The scattering length of the tail ln(r)/r⁴ outside a hard core in the s wave, bounded by its Born series

In the continuum in three dimensions, H = −∇² + g v(r) (ħ = 1, mass ½), with v(r) = ln(r)/r⁴ outside a hard core at r = 1, where the wavefunction vanishes. At zero energy and ℓ = 0 the radial function R approaches 1 − a/r. How tightly do N Born terms confine a at g = 40 and g = −9.3, and what changes with v divided by r²?

Bounds are rounded outwards (lower ones down, upper ones up), as is the limit on the eigenvalues x, but coefficients in formulas go to the nearest. Percentages, except shares of μ, come from the printed numbers.

Expand r R = Σ(−g)ⁿfₙ from the free solution f₀ = r − 1. Later orders are bounded and solve −fₙ₊₁″ = v fₙ with fₙ₊₁(1) = 0. Then a = 1 + m₀g − m₁g² + m₂g³ − …, with mₙ = fₙ₊₁(∞).

v f₀ = ln(r)/r³ − ln(r)/r⁴
f₁ = 11/18 − 3/(4r) − ln(r)/(2r) + 5/(36r²) + ln(r)/(6r²)
m₀ = 11/18 ≈ 0.6111111
v f₁ = 11 ln(r)/(18r⁴) − 3 ln(r)/(4r⁵) − ln²(r)/(2r⁵) + 5 ln(r)/(36r⁶) + ln²(r)/(6r⁶)
f₂ = 5293/162000 − 55/(648r²) − 11 ln(r)/(108r²) + 25/(432r³) + ln(r)/(9r³) + ln²(r)/(24r³) − 17/(3000r⁴) − 13 ln(r)/(900r⁴) − ln²(r)/(120r⁴)
m₁ = 5293/162000 ≈ 0.03267284
m₂ ≈ 0.002629268, m₃ ≈ 0.0002229871, m₄ ≈ 0.00001910952, m₅ ≈ 1.641476×10⁻⁶, m₆ ≈ 1.410775×10⁻⁷

These are moments of a positive measure μ on the eigenvalues x of the Birman–Schwinger kernel K = √v (−∇²)⁻¹ √v, and a − 1 = ∫ g dμ/(1 + gx). Here Tr K = 5/36 ≈ 0.13889 and Tr K² = 1289/162000 ≈ 0.0079568, which exceeds each x², so 0 < x < 1/11.2. For g > −11.2, Jensen's inequality for dμ shows that 1 + (11g/18)/(1 + 5293g/99000) is below a for repulsion and above it for attraction. For x dμ it gives a ≤ 1 + 11g/18 − (5293g²/162000)/(1 + 0.0804726g). For (1 − 11.2x)dμ, whose mean is (m₁ − 11.2m₂)/(m₀ − 11.2m₁) ≈ 0.0131540, it gives a ≥ 1 + 0.287537g/(1 + 0.0131540g) + 0.323575g/(1 + 5g/56). With m₀m₂ − m₁² ≈ 0.00053926, m₀m₃ − m₁m₂ ≈ 0.000050364 and m₁m₃ − m₂² ≈ 3.7257×10⁻⁷, the two-point Gauss rule sharpens the first formula to 1 + (11g/18 + 0.0244018g²)/(1 + 0.0933949g + 0.000690886g²). Decimals are shown rounded, while these formulas, the Born sums and the bounds use unrounded ones. The tables use such rules for N moments, fixing nodes at the ends of the range as needed (Radau, Lobatto), and gaps are relative to a − 1 as found by direct integration.

At g = 40 the series diverges, its radius being below m₀/m₁ ≈ 18.70:
N | Born sum | lower | upper | gap
1 | 25.44 | 6.3 | 25.5 | 173%
2 | −26.83 | 8.7 | 14.1 | 49%
3 | 141.4 | 11.36 | 13.06 | 15%
4 | −429.4 | 11.86 | 12.48 | 5.6%
5 | 1527 | 11.94 | 12.109 | 1.5%
6 | −5196 | 12.0720 | 12.099 | 0.24%
7 | 17920 | 12.0732 | 12.07673 | 0.032%
Direct integration (uncertified) gives 12.07630, so the upper bound has 65% of the slack at N = 4.

At g = −9.3 the sector has no bound state, since 9.3 < 11.2:
N | Born sum | lower | upper | gap
1 | −4.683 | −32.6 | −4.6 | 148%
2 | −7.509 | −21.4 | −10.3 | 59%
3 | −9.624 | −19.8 | −15.9 | 21%
4 | −11.29 | −19.2 | −17.68 | 8.0%
5 | −12.62 | −18.42 | −17.901 | 2.7%
6 | −13.68 | −17.972 | −17.91507 | 0.30%
7 | −14.53 | −17.9185 | −17.915675 | 0.015%
Direct integration (uncertified) gives −17.915695, so the four-term sum misses by 35% and the Gauss rule by 1.2%.

With v divided by r²:
v f₀ = ln(r)/r⁵ − ln(r)/r⁶
f₁ = 47/1800 − 7/(144r³) − ln(r)/(12r³) + 9/(400r⁴) + ln(r)/(20r⁴)
m₀ = 47/1800 ≈ 0.02611111
m₁ ≈ 0.0003265203, m₂ ≈ 4.826011×10⁻⁶, m₃ ≈ 7.292798×10⁻⁸
Now Tr K = 9/400 = 0.0225 and Tr K² = 14137/58320000 ≈ 0.00024240, so 0 < x < 1/64. For g > −64, 1 + 0.00665642g/(1 + 0.00338631g) + 0.0194547g/(1 + g/64) ≤ a ≤ 1 + 47g/1800 − 0.000326520g²/(1 + 0.0147801g). At g = 40 that is 1.7133 ≤ a ≤ 1.7162, around the integrated 1.714669, a gap of 0.41% instead of 15%. The Gauss rule 1 + (47g/1800 + 0.000115606g²)/(1 + 0.0169325g + 0.0000269156g²) gives a ≥ 1.714624. Numerically, the largest x is 1/65.86 instead of 1/11.63, and its share of μ 80% instead of 57%.